Handy–Bessis bounds for the potential −3r² + 0.5r³ (two dimensions, ℓ = 2)

A particle in two dimensions has H = ½p² + V(r), with V = −3r² + 0.5r³ and ħ = m = 1. Its angular momentum is ℓ = 2. Bound the lowest level of this sector, E₀.

Bounds, including derived ones, are rounded outwards (lower ones down, upper ones up). Widths and widening factors come from the printed numbers.

The reduced radial function u obeys −0.5u″ + Uu = Eu, with U = 1.875r⁻² − 3r² + 0.5r³, and vanishes at the origin like r^(5/2). The lowest state has no node, so μₜ = ∫rᵗ Gu dr, with G = r^(5/2), are the moments of a positive measure. For a test function Gh, (H − E)Gh = GR with
  R = −0.5h″ − 2.5r⁻¹h′ + (0.5r³ − 3r² − E)h.
At E = E₀, ∫GRu dr = 0. Taking h = rᵗ gives
  0.5μₜ₊₃ − 3μₜ₊₂ − Eμₜ − 0.5t(t + 4)μₜ₋₂ = 0
With μ₀ = 1, in terms of E, μ₁, μ₋₁ and μ₂,
  μ₃ = 2E + 6μ₂
  μ₄ = 12E + 2Eμ₁ + 5μ₋₁ + 36μ₂
  μ₅ = 12 + 72E + 12Eμ₁ + 30μ₋₁ + 216μ₂ + 2Eμ₂
  μ₆ = 72 + 432E + 4E² + 21μ₁ + 72Eμ₁ + 180μ₋₁ + 1296μ₂ + 24Eμ₂

Their Hankel matrix must be positive, also when weighted by r⁻¹. For instance,
  μ₁μ₃ − μ₂² = 2Eμ₁ + 6μ₁μ₂ − μ₂² ≥ 0
  μ₂μ₄ − μ₃² = −4E² − 12Eμ₂ + 2Eμ₁μ₂ + 5μ₂μ₋₁ ≥ 0
Where that fails, some h has R > 0, which the integral above forbids at E₀. At E = −15.4,
  h = r⁵ − 100r³ + 440r² − 350r + 290
  h′ = 5r⁴ − 300r² + 880r − 350
  h″ = 20r³ − 600r + 880
  R = 0.5r⁸ − 3r⁷ − 50r⁶ + 535.4r⁵ − 1495r⁴ − 367.5r³ + 5906r² − 4340r + 1826 + 875r⁻¹
R is positive for r > 0, with minimum 3.8 at r ≈ 3.96. As h > 0 too, the local energy E + R/h exceeds E, and E₀ > −15.4 (Barta).
At E = −14,
  h = r⁷ + 100r⁶ − 2300r⁵ + 18800r⁴ − 72600r³ + 137400r² − 122700r + 50300
  h′ = 7r⁶ + 600r⁵ − 11500r⁴ + 75200r³ − 217800r² + 274800r − 122700
  h″ = 42r⁵ + 3000r⁴ − 46000r³ + 225600r² − 435600r + 274800
  R = 0.5r¹⁰ + 47r⁹ − 1450r⁸ + 16314r⁷ − 91300r⁶ + 254261.5r⁵ − 213350r⁴ − 571400r³ + 1471900r² − 955500r − 120200 + 306750r⁻¹
R is positive for r > 0, with minimum 34 at r ≈ 4.63. Here h changes sign at r ≈ 2.75 and 5.02. Kept only where h < 0, so that hR < 0, the test function is a trial state of energy below E, so E₀ < −14.
The table has the best bounds found as more moments are used, each with an exactly checked h. Diagonalization guides the search for E. The interval's width is relative to the first excitation energy in this sector, E₁ − E₀ ≈ 2.41.

moments up to | matrix size | E₀ | width | seconds
r⁴ | 3 | none | — | 0.2
r⁶ | 4 | ≥ −15.6 | — | 0.05
r⁸ | 5 | [−15.2, −13.1] | 0.87 | 0.06
r¹⁰ | 6 | [−14.86, −14.0] | 0.36 | 0.06
r¹² | 7 | [−14.79, −14.56] | 0.095 | 0.07
r¹⁴ | 8 | [−14.689, −14.60] | 0.037 | 0.08
r¹⁶ | 9 | [−14.679, −14.649] | 0.012 | 0.09
r²⁰ | 11 | [−14.6621, −14.6587] | 0.0014 | 0.1
r²⁴ | 13 | [−14.66014, −14.65979] | 1.5×10⁻⁴ | 0.2
r²⁸ | 15 | [−14.659944, −14.659910] | 1.4×10⁻⁵ | 0.3
r³² | 17 | [−14.6599246, −14.6599216] | 1.2×10⁻⁶ | 0.4
r⁴⁰ | 21 | [−14.65992275, −14.65992272] | 1.2×10⁻⁸ | 0.9

With moments up to r¹²: leaving out the matrix weighted by r⁻¹ widens the interval to [−14.81, −14.36], by a factor of 2.0. Any positive factor may multiply both the measure and the test function, which changes the recursion. With moments up to r¹², and factors scaled to the diagonalized state's size:

factor | E₀ | width
exp(−0.3r) | [−14.75, −14.49] | 0.11
exp(−0.8r) | [−14.73, −14.44] | 0.12
exp(−2r) | [−14.82, −14.49] | 0.14
exp(−0.04r²) | [−14.73, −14.52] | 0.087
exp(−0.1r²) | [−14.701, −14.53] | 0.071
exp(−0.2r²) | [−14.75, −14.631] | 0.049

With the factor exp(−0.2r²),
  R = −0.5h″ + (0.4r − 2.5r⁻¹)h′ + (0.5r³ − 3.08r² + 1.2 − E)h
  0.5μₜ₊₃ − 3.08μₜ₊₂ + [0.4(t + 3) − E]μₜ − 0.5t(t + 4)μₜ₋₂ = 0
At E = −15.3,
  h = r⁵ − 20r⁴ + 100r³ + 500r² − 3500r + 4950
  h′ = 5r⁴ − 80r³ + 300r² + 1000r − 3500
  h″ = 20r³ − 240r² + 600r + 1000
  R = 0.5r⁸ − 13.08r⁷ + 111.6r⁶ − 39.5r⁵ − 3652r⁴ + 15002.5r³ − 6276r² − 60200r + 78675 + 8750r⁻¹
R is positive for r > 0, with minimum 24 at r ≈ 4.02. Also h > 0, so E₀ > −15.3.
At E = −14.2,
  h = r⁷ − 30r⁶ + 300r⁵ − 500r⁴ − 8000r³ + 48000r² − 102470r + 78300
  h′ = 7r⁶ − 180r⁵ + 1500r⁴ − 2000r³ − 24000r² + 96000r − 102470
  h″ = 42r⁵ − 900r⁴ + 6000r³ − 6000r² − 48000r + 96000
  R = 0.5r¹⁰ − 18.08r⁹ + 242.4r⁸ − 1155.8r⁷ − 2994r⁶ + 53821.5r⁵ − 206675r⁴ + 215207.6r³ + 544436r² − 1535026r + 917820 + 256175r⁻¹
R is positive for r > 0, with minimum 2.8 at r ≈ 3.37. Here h changes sign at r ≈ 2.68 and 4.97, so E₀ < −14.2.

moments up to | E₀ with this factor | width | seconds
r⁴ | none | — | 0.1
r⁶ | [−15.3, −9.8] | 2.3 | 0.05
r⁸ | [−15.14, −14.1] | 0.43 | 0.06
r¹⁰ | [−14.76, −14.31] | 0.19 | 0.06
r¹² | [−14.75, −14.631] | 0.049 | 0.08
r¹⁴ | [−14.669, −14.631] | 0.016 | 0.09
r¹⁶ | [−14.667, −14.6568] | 0.0042 | 0.1
r²⁰ | [−14.66026, −14.65950] | 3.2×10⁻⁴ | 0.2
r²⁴ | [−14.659942, −14.659879] | 2.6×10⁻⁵ | 0.2
r²⁸ | [−14.6599237, −14.6599193] | 1.8×10⁻⁶ | 0.4
r³² | [−14.65992280, −14.65992252] | 1.2×10⁻⁷ | 0.5

Together, these bounds put E₀ in [−14.65992275, −14.65992272]. E₀ is concave in the coefficient of r² in V, with slope ⟨r²⟩. The same method gives E₀ ≥ −14.9796409 at −3.02 and E₀ ≥ −14.3444472 at −2.98. The chords to E₀ ≤ −14.65992272 at −3 put ⟨r²⟩ in [15.77, 15.99], and diagonalization gives 15.88.

Let E* be the lowest level for ℓ = 3. With test functions r^(7/2) exp(−0.2r²) h,
  R = −0.5h″ + (0.4r − 3.5r⁻¹)h′ + (0.5r³ − 3.08r² + 1.6 − E)h
  0.5μₜ₊₃ − 3.08μₜ₊₂ + [0.4(t + 4) − E]μₜ − 0.5t(t + 6)μₜ₋₂ = 0
  μ₃ = −3.2 + 2E + 6.16μ₂
  μ₄ = (−12320 + 7700E − 2500μ₁ + 1250Eμ₁ + 4375μ₋₁ + 23716μ₂)/625
  μ₅ = (−1647280 + 1185800E − 385000μ₁ + 192500Eμ₁ + 673750μ₋₁ + 3577264μ₂ + 31250Eμ₂)/15625
At E = −14.63,
  h = r⁷ − 10r⁶ − 30r⁵ + 790r⁴ − 4200r³ + 10460r² − 12890r + 6420
  h′ = 7r⁶ − 60r⁵ − 150r⁴ + 3160r³ − 12600r² + 20920r − 12890
  h″ = 42r⁵ − 300r⁴ − 600r³ + 9480r² − 25200r + 20920
  R = 0.5r¹⁰ − 8.08r⁹ + 15.8r⁸ + 506.43r⁷ − 4719.5r⁶ + 17573.6r⁵ − 24216.1r⁴ − 29469.8r³ + 142560.2r² − 157660.7r + 20516.6 + 45115r⁻¹
R is positive for r > 0, with minimum 2.8 at r ≈ 4.06. Also h > 0, so E* > −14.63.
At E = −13.5,
  h = r⁵ − 60r³ + 210r² − 200r + 80
  h′ = 5r⁴ − 180r² + 420r − 200
  h″ = 20r³ − 360r + 420
  R = 0.5r⁸ − 3.08r⁷ − 30r⁶ + 306.9r⁵ − 746.8r⁴ − 349.5r³ + 3092.6r² − 2290r − 472 + 700r⁻¹
R is positive for r > 0, with minimum 4.7 at r ≈ 3.28. Here h changes sign at r ≈ 2.95 and 5.08, so E* < −13.5.
Moments up to r³² put E* in [−14.49425465, −14.49425449], and E* − E₀ in [0.16566807, 0.16566826].